Bounds on the spin states of a dimer of σ-, π- and δ-bonded ions with 10 electrons

The cluster has eight orbitals and 10 electrons, with model parameters in eV:
- ions A and B: orbitals σ, π, π′ and δ at ε = 0; U = 5, J = 0.8
Each atom has Σ εᵢnᵢ + U Σ nᵢ↑nᵢ↓, plus Kanamori's (U − 5J/2)nᵢnⱼ − 2J Sᵢ·Sⱼ + J(c†ᵢ↑c†ᵢ↓cⱼ↓cⱼ↑ + h.c.) for each pair of its orbitals. The hopping −t Σσ (c†ᵢσ cⱼσ + h.c.) has t = 2 for A(σ)–B(σ); t = 1 for A(π)–B(π) and A(π′)–B(π′); t = 0.25 for A(δ)–B(δ).

E(S) is this finite model's lowest energy with total spin S, measured from 61.6 eV, the rounded minimum without hopping. Which spin is lowest, and how much of the Hilbert space does a proof need?

Bounds are rounded outwards (lower ones down, upper ones up, after a tiny safety margin that can shift even round values). Unless stated otherwise, differences and percentages come from the printed numbers.

Write n(s) for an atom with n electrons and spin s. The atomic multiplets used below are
- A and B: 2(0) at 4.2 and 7.4; 3(1/2) at 10.2 and 12.6; 4(2) at 15.6; 4(1) at 18.8 and 20.4; 4(0) at 20.4, 22 and 25.2; 5(3/2) at 30.8; 5(1/2) at 33.2 and 35.6; 6(1) at 48.6; 6(0) at 50.2 and 53.4; 7(1/2) at 69; 8(0) at 92

Sort the states of spin S into classes by the multiplet on each atom, merging classes that differ by a symmetry of the bond pattern. If a state's parts have lengths xₖ, then ⟨H⟩ ≥ Σ fₖxₖ² − 2Σ τₖₗxₖxₗ, where fₖ is class k's atomic energy and τₖₗ, for l < k, is the norm of the hopping between two classes. So this comparison matrix's lowest eigenvalue bounds E(S) from below. H also conserves the parity of the electron count in each of {A(σ), B(σ)}, {A(π), B(π)}, {A(π′), B(π′)} and {A(δ), B(δ)}, so each parity sector can have its own matrix, and E(S) is at least the least of their bounds. Numerically a lowest state lies in (even, even, even, even) for S = 0 and (odd, even, odd, even) for S = 3. There the matrix has 16 classes for S = 0 and two classes for S = 3.

class | A B | f | τ to earlier rows, S = 0 | τ to earlier rows, S = 3 | x² at the bound, S = 0 | true weight
1 | 5(3/2) 5(3/2) | 0 | – | – | 0.409 | 0.621
2 | 6(1) 4(2) | 2.6 | no such state | 3.00 to 1 | – | –
3 | 5(1/2) 5(1/2) | 4.8 | – | no such state | 0.131 | 0.081
4 | 6(1) 4(1) | 5.8 | 2.84 to 1, 2.76 to 3 | no such state | 0.148 | 0.159
5 | 5(1/2) 5(1/2) | 7.2 | 1.73 to 4 | no such state | 0.067 | 0.011
6 | 6(1) 4(1) | 7.4 | 3.20 to 1, 2.32 to 3, 2.88 to 5 | no such state | 0.150 | 0.099
7 | 6(0) 4(0) | 9 | 3.38 to 3, 1.32 to 5 | no such state | 0.021 | 0.009
8 | 5(1/2) 5(1/2) | 9.6 | 2.27 to 6 | no such state | 0.012 | 0.004
9 | 6(0) 4(0) | 10.6 | 3.41 to 3, 2.82 to 5, 1.74 to 8 | no such state | 0.032 | 0.006
10 | 6(0) 4(0) | 12.2 | 2.13 to 5 | no such state | 0.002 | <10⁻⁵
11 | 6(0) 4(0) | 50.2 + 25.2 − 61.6 = 13.8 | 2.36 to 5, 1.46 to 8 | no such state | 0.003 | 0.0002
12 | 6(0) 4(0) | 53.4 + 22 − 61.6 = 13.8 | 2.05 to 5, 2.53 to 8 | no such state | 0.004 | 0.0003
13 | 6(0) 4(0) | 17 | 3.02 to 8 | no such state | 0.0004 | 0.0001
14 | 7(1/2) 3(1/2) | 17.6 | 3.00 to 4, 1.66 to 6, 2.28 to 7, 1.83 to 9, 1.23 to 10, 1.18 to 12 | no such state | 0.015 | 0.007
15 | 7(1/2) 3(1/2) | 20 | 2.78 to 6, 2.13 to 9, 1.79 to 11, 1.03 to 12, 1.23 to 13 | no such state | 0.005 | 0.002
16 | 8(0) 2(0) | 34.6 | 3.34 to 14, 1.46 to 15 | no such state | 0.0002 | 0.00005
17 | 8(0) 2(0) | 37.8 | 3.02 to 15 | no such state | 0.00003 | <10⁻⁵

With their entries unrounded, the matrices' lowest eigenvalues are at least −3.656 and −1.970. Next, keep all states below a cut in f. Alone they give an upper bound. Keeping their coupling to the rest, whose own block is replaced by floors from its comparison matrix, gives a lower bound. For S = 0 the cuts keep 16, 16, 380, 776 and 994 of 1176 states. The last row is a verified diagonalization, and the others took 17 s in all.

method | E(0) | E(1) | E(2) | E(3)
classes by charge alone | ≥ −4.553 | ≥ −5.183 | ≥ −4.292 | ≥ −1.970
classes by multiplet | ≥ −3.656 | ≥ −5.057 | ≥ −3.907 | ≥ −1.970
classes by multiplet and parity | ≥ −3.656 | ≥ −4.094 | ≥ −2.946 | ≥ −1.970
cut at 1 eV | [−3.656, 0.001] | [−4.094, 0.001] | [−2.946, 0.001] | [−1.970, 0.001]
cut at 3 eV | [−3.656, 0.001] | [−4.094, −0.814] | [−2.478, −1.403] | [−1.970, −1.969]
cut at 6 eV | [−3.656, −1.348] | [−3.158, −1.409] | [−2.341, −1.777] | [−1.970, −1.969]
cut at 10 eV | [−2.641, −2.335] | [−2.371, −2.104] | [−2.341, −2.183] | [−1.970, −1.969]
cut at 16 eV | [−2.562, −2.383] | [−2.282, −2.201] | [−2.341, −2.340] | [−1.970, −1.969]
all states | [−2.5493, −2.5492] | [−2.2809, −2.2808] | [−2.3409, −2.3408] | [−1.9696, −1.9695]

For S = 0 the multiplet bound in the sector shown misses the last row's upper end by 1.1068 eV, or 43% of |E(0)|, which measures the gain from hopping. Making the true state's couplings between classes all negative accounts for 0.3% of the unrounded slack; that part is interference around loops of classes. The ground state is a singlet, and the quintet is 208.3 to 208.5 meV higher. Given its upper bound, the rows down to the cut at 10 eV already exclude the other spins shown. Comparing the bounds by multiplet and parity with each other would wrongly favour S = 1.

With every hopping scaled, the bound by multiplet and parity and a numerical eigenvector give these brackets.

factor | E(0) | E(1) | E(2) | E(3) | width/|E(0)|
0.25 | [−0.178, −0.154] | [−0.150, −0.128] | [−0.162, −0.140] | [−0.20084, −0.20083] | 16%
0.5 | [−0.767, −0.627] | [−0.691, −0.519] | [−0.707, −0.551] | [−0.68495, −0.68494] | 22%
1.5 | [−8.089, −5.462] | [−8.681, −5.056] | [−5.939, −4.883] | [−3.38402, −3.38401] | 48%
2 | [−12.989, −8.854] | [−13.536, −8.209] | [−9.102, −7.634] | [−4.83922, −4.83921] | 47%